Consistent marginals for the spin-1 Heisenberg dimerized J₁–J₂ chain

Each cell n ∈ ℤ has spins aₙ and bₙ of length 1 (ħ = 1), and

H = Σₙ [aₙ·bₙ − 0.25 bₙ·aₙ₊₁ + 0.5 (aₙ·aₙ₊₁ + bₙ·bₙ₊₁)].

Bound the ground-state energy per cell, e, by requiring a cluster's density matrix to look translation invariant.

Gaps and percentages come from the printed, rounded numbers, unless stated otherwise.

On the consecutive sites a₁, b₁, a₂, b₂, a₃ (written a₁…a₃), sharing each term equally among its copies gives

K = (1/2) (a₁·b₁ + a₂·b₂ + b₁·b₂) − (1/8) (b₁·a₂ + b₂·a₃) + (1/4) (a₁·a₂ + a₂·a₃),

whose translates add up to H. The lowest sectors of K begin at −2.543 for total spin 0 (6 multiplets), −3.0286 for 1 (15) and −2.430 for 2 (15). So e ≥ −3.0286 (bounds are verified and rounded outwards). Averaged over translations, the true state has the same reduced density matrix (marginal) on a₁b₁a₂ and a₂b₂a₃, and minimizing ⟨K⟩ under that condition raises the bound to −2.9778. To see what matters, each row below requires one more operator to have the same mean on all its copies in the cluster. Each was picked for its gain and simplicity, from up to 13 tried at that step.

operator | copies' means in the previous optimal density matrix | e ≥ | part of the full gain so far | lost if only this row is dropped (from unrounded values)
aₙ·bₙ | −1.55, −1.45 | −3.0192 | 19% | 51%
bₙ·aₙ₊₁ | 0.97, 0.86 | −2.9999 | 56% | 80%
aₙ·aₙ₊₁ | −1.07, −1.32 | −2.9781 | 99% | 43%

The multipliers of these conditions add terms that cancel between translates. Rounded, they give the certificate

K′ = 0.25 a₁·b₁ + 0.75 a₂·b₂ + 0.6 b₁·a₂ − 0.85 b₂·a₃ + 0.4 a₁·a₂ + 0.1 a₂·a₃ + 0.5 b₁·b₂.

The lowest sectors of K′ begin at −2.98014 for total spin 1, −2.940 for 2 and −2.489 for 3. So e ≥ −2.9802. The last row's −2.9781 uses the multipliers before rounding, and the full −2.9778 uses all the conditions, in separate certificates.

Matrix-product states of bond dimension χ give e ≤ −2.605 (χ = 2), −2.786 (χ = 4), −2.811 (χ = 8), −2.824 (χ = 16) and −2.825 (χ = 32). The best product state found has −2.250, so the correlation energy is about 0.575. The table's three lower bounds impose no condition, equal means for the terms of H, and equal marginals. The gap from the third to −2.825 is given relative to the correlation energy.

best cluster tried of each length | states | no condition | terms of H | marginals | gap | time
a₁…a₃ | 243 | −3.0286 | −2.9781 | −2.9778 | 27% | 0.1 s
b₁…a₄ | 729 | −2.919 | −2.914 | −2.913 | 15% | 0.1 s
a₁…a₄ | 2187 | −2.943 | −2.903 | −2.899 | 13% | 0.5 s
a₁…b₄ | 6561 | −2.975 | −2.899 | −2.899 | 13% | 7 s

Hence −2.899 ≤ e ≤ −2.825. The lower bound comes from the marginals on a₁…a₄, by a separate certificate that is not printed. On a₁…b₄, operators outside H add nothing to the digits of −2.899.

uncertified mean | optimum on 5 spins | on 8 | trial state
aₙ·bₙ | −1.484 | −1.522 | −1.537
bₙ·aₙ₊₁ | 0.955 | 0.927 | 0.885
aₙ·aₙ₊₁ | −1.222 | −1.145 | −1.068
bₙ·bₙ₊₁ | −1.287 | −1.145 | −1.068

The optimum has entropy 1.71 bits on a₁…a₃ but 2.34 on a₁b₁a₂, a drop that no translation-invariant state can have. On a₁…b₄ the drop is 1.8 bits.

With coefficient g on O = aₙ·aₙ₊₁ + bₙ·bₙ₊₁, equal marginals within a₁…a₄ and freshly optimized trial states with χ ≤ 16 give:

g | e ≥ | e ≤ | product state | gap | ⟨O⟩ at the optimum | in the trial state
0.25 | −2.372 | −2.340 | −1.750 | 5.4% | −1.853 | −1.676
0.5 | −2.899 | −2.824 | −2.250 | 13% | −2.291 | −2.130
0.75 | −3.498 | −3.384 | −2.750 | 18% | −2.478 | −2.325
1 | −4.132 | −3.980 | −3.250 | 21% | −2.585 | −2.436
1.5 | −5.458 | −5.231 | −4.250 | 23% | −2.706 | −2.551